An electron in a tetragonal nanocrystal with 24 facets

In nm, the crystal is cut out by x + y + z ≤ 6, 2x + z ≤ 8 and x + 2z ≤ 8, with their images under all sign changes and the exchange of x and y. Bound the lowest eigenvalue λ of the continuum −∇² with hard walls, and the confinement energy 38.1λ/m meV for an effective mass of m = 0.067 electron masses.

Bounds are rounded outwards (lower ones down, upper ones up). Gaps, percentages and energies in meV come from the printed bounds.

facet | copies | corners | area | distance from (0, 0, 0) | copies×area/distance
x + y + z = 6 | 8 | (4, 2, 0), (2, 4, 0), (2/3, 8/3, 8/3), (4/3, 4/3, 10/3), (8/3, 2/3, 8/3) | 6√3 | 2√3 | 24
2x + z = 8 | 8 | (4, −2, 0), (4, 2, 0), (8/3, 2/3, 8/3), (8/3, −2/3, 8/3) | 32√5/9 | 8√5/5 | 160/9
x + 2z = 8 | 8 | (4/3, −4/3, 10/3), (8/3, −2/3, 8/3), (8/3, 2/3, 8/3), (4/3, 4/3, 10/3), (0, 0, 4) | 20√5/9 | 8√5/5 | 100/9

The volume is 96 + 2048/27 + 1280/27 = 5920/27, and a ball of that volume has a lower level (Faber–Krahn), so λ ≥ 0.7053. A trial state that is constant on scaled copies of the surface gives λ ≤ π²Σ(area/distance)/(3×volume) ≈ π²×52.889/(3×219.26), at most 0.7936.

The section at height z or −z has the area S = 56 − 16z + z² for 0 ≤ z ≤ 8/3, 56 − 8z − 2z² for 8/3 ≤ z ≤ 10/3 and 256 − 128z + 16z² for 10/3 ≤ z ≤ 4. By Faber–Krahn in the plane it costs at least V = (2.4048255…)²π/S, so the lowest level of −f″ + Vf is a lower bound. With each slab's least V, integrate −f″ + Vf = 0.63f downwards from f(4) = 0:

down to z | largest S | V ≥ | −f′/f
3.75 | 1.000 | 18.1 | 5.36
3.5 | 4.000 | 4.54 | 2.80
3.25 | 8.875 | 2.04 | 1.87
3 | 14.00 | 1.29 | 1.39
2.75 | 18.88 | 0.962 | 1.10
2.5 | 22.25 | 0.816 | 0.897
2.25 | 25.06 | 0.724 | 0.752
2 | 28.00 | 0.648 | 0.637
1.75 | 31.06 | 0.584 | 0.539
1.5 | 34.25 | 0.530 | 0.453
1.25 | 37.56 | 0.483 | 0.374
1 | 41.00 | 0.443 | 0.299
0.75 | 44.56 | 0.407 | 0.226
0.5 | 48.25 | 0.376 | 0.153
0.25 | 52.06 | 0.348 | 0.079
0 | 56.00 | 0.324 | 0.0023

With no node and f still growing at the middle, λ ≥ 0.63. Among states even under x → −x, y → −y and z → −z, Liu's Crouzeix–Raviart bound (12116 faces) puts the first two levels above 0.690 and 2.04. Given the second, Lehmann–Goerisch turns each Ritz upper bound into a lower one, here with polynomials on 88 tetrahedra:

degree | functions | lower | upper | gap/upper | time
2 | 118 | 0.718 | 0.735 | 2.3% | 30 ms
3 | 394 | 0.72376 | 0.72460 | 0.12% | 70 ms
4 | 932 | 0.72402 | 0.72423 | 0.029% | 0.1 s
6 | 3146 | 0.724103 | 0.724136 | 0.0046% | 0.8 s

With 0.724103 ≤ λ ≤ 0.724136, the energy is 411.766 to 411.785 meV, of which Faber–Krahn proves 97% and the slices 87%. The lowest level that is odd under x → −x lies in [1.45815, 1.45867], by the same method, so it is 417.40 to 417.72 meV higher. The lowest level that is odd under z → −z lies in [1.51669, 1.51744], by the same method, so it is 450.69 to 451.14 meV higher.